Frustrating spins 1 on a doubly bridged pair of tetrahedra

All 8 sites have spin s = 1. H = Σ J Sᵢ·Sⱼ over 14 bonds:
J = 4 on 3–6, 4–5
J = 1 on 1–3, 2–3, 3–4, 5–6, 5–7, 5–8
J = x on 1–2, 1–4, 2–4, 6–7, 6–8, 7–8
As x rises from 0, bound the first point x* at which the ground state's total spin changes.

Bounds are rounded outwards (lower ones down, upper ones up), and the intercepts and slopes of the states' lines are rounded up. Percentages come from the printed bounds.

Write H = A + xB. For x ≤ 0, Lieb–Mattis applies to the sublattices {1,2,4,6,7,8} and {3,5}, of spins 6×1 = 6 and 2×1 = 2, so S = 4. Let E be the lowest energy with S = 4, and F that of the other 8 sectors. Certified diagonalization (<0.1 s) gives, at x = 0:
S | multiplets | energy ≥ | slope ⟨B⟩ ≤
0 | 91 | −17.697 | −0.050
1 | 232 | −17.884 | 0.744
2 | 280 | −18.196 | 1.974
3 | 238 | −18.575 | 3.394
4 | 154 | −18.987 | 4.910
5 | 76 | −13.638 | 4.749
6 | 28 | −6.708 | 4.817
7 | 7 | 2.783 | 5.401
The one sector left out has energy ≥ 13.999.

Split B into solvable pieces, with S(…) summing spins:
  0.5 S(1,2,4)² ≥ 0; likewise S(6,7,8)²
Subtract the squares' s(s+1) terms, 3×2 = 6. So B ≥ −6. By Weyl, F ≥ −18.575 − 6x while E's state at x = 0 gives E ≤ −18.986 + 4.91x, so x* ≥ 0.411/10.91 ≥ 0.0376.

E and F are concave, so they lie above their chords and below their states' lines ⟨A⟩ + x⟨B⟩. The spin holds while one of E's lines is under F's chords, and has changed once one of F's lines is under E's chords. A coarse scan first finds the spin changed at x = 0.5, so start there.
x = 0.5: E ≥ −16.715 with line −18.731 + 4.034x, and F ≥ −18.7 (S = 0) with line −16.699 − 3.999x.
  −18.986 + 4.91x minus F's chord is −0.411 at 0 and 2.169 at 0.5, so x* ≥ 0.5×0.411/2.58 ≥ 0.079.
  −16.699 − 3.999x minus E's chord is 2.288 at 0 and −1.9835 at 0.5, so x* ≤ 0.5×2.288/4.2715 ≤ 0.27.
x = 0.2: E ≥ −18.029 with line −18.96 + 4.66x, and F ≥ −17.945 (S = 3) with line −18.523 + 2.898x.
  [0, 0.2] is safe: at worst, at 0.2, −18.028 < −17.945.
  −18.96 + 4.66x minus F's chord is −0.083 at 0.2 and 2.07 at 0.5, so x* ≥ 0.2 + 0.3×0.083/2.153 ≥ 0.211.
  −18.523 + 2.898x minus E's chord is 0.0856 at 0.2 and −0.359 at 0.5, so x* ≤ 0.2 + 0.3×0.0856/0.4446 ≤ 0.258.
x = 0.28: E ≥ −17.661 with line −18.928 + 4.53x, and F ≥ −17.844 (S = 2) with line −17.543 − 1.07x.
  −18.96 + 4.66x minus F's chord is −0.083 at 0.2 and 0.1888 at 0.28, so x* ≥ 0.2 + 0.08×0.083/0.2718 ≥ 0.224.
  −17.543 − 1.07x minus E's chord is 0.272 at 0.2 and −0.1816 at 0.28, so x* ≤ 0.2 + 0.08×0.272/0.4536 ≤ 0.248.
x = 0.24: E ≥ −17.8433 with line −18.9464 + 4.5969x, and F ≥ −17.8307 (S = 3) with line −18.4997 + 2.7877x.
  [0.2, 0.24] is safe: at worst, at 0.24, −17.843 < −17.831.
  −18.9464 + 4.5969x minus F's chord is −0.012444 at 0.24 and 0.184732 at 0.28, so x* ≥ 0.24 + 0.04×0.012444/0.197176 ≥ 0.2425.
  −18.4997 + 2.7877x minus E's chord is 0.012648 at 0.24 and −0.058144 at 0.28, so x* ≤ 0.24 + 0.04×0.012648/0.070792 ≤ 0.2472.
x = 0.25: E ≥ −17.7974 with line −18.9424 + 4.5806x, and F ≥ −17.8114 (S = 2) with line −17.5512 − 1.0405x.
  −18.9464 + 4.5969x minus F's chord is −0.012444 at 0.24 and 0.014225 at 0.25, so x* ≥ 0.24 + 0.01×0.012444/0.026669 ≥ 0.2446.
  −18.4997 + 2.7877x minus E's chord is 0.012648 at 0.24 and −0.005375 at 0.25, so x* ≤ 0.24 + 0.01×0.012648/0.018023 ≤ 0.2471.
x = 0.246: E ≥ −17.8157 with line −18.944 + 4.5871x, and F ≥ −17.8172 (S = 3) with line −18.2185 + 1.6321x.
  −18.944 + 4.5871x minus F's chord is −0.012396 at 0.24 and 0.0016266 at 0.246, so x* ≥ 0.24 + 0.006×0.012396/0.0140226 ≥ 0.2453.
  −18.2185 + 1.6321x minus E's chord is 0.016504 at 0.24 and −0.0013034 at 0.246, so x* ≤ 0.24 + 0.006×0.016504/0.0178074 ≤ 0.2456.

So 0.2453 ≤ x* ≤ 0.2456. The width is 0.12% of the lower end, and Weyl's bound reached 15% of that end. To first order in x, S = 0 would cross at (−17.697 + 18.987)/(4.91 + 0.05) ≈ 0.260. Classical spins start to cant near 0.333. Further diagonalization finds a ground state with S = 3 at x = 0.247; S = 0 at x = 0.5, 1, 1.5, 2, 3, 5 and 10.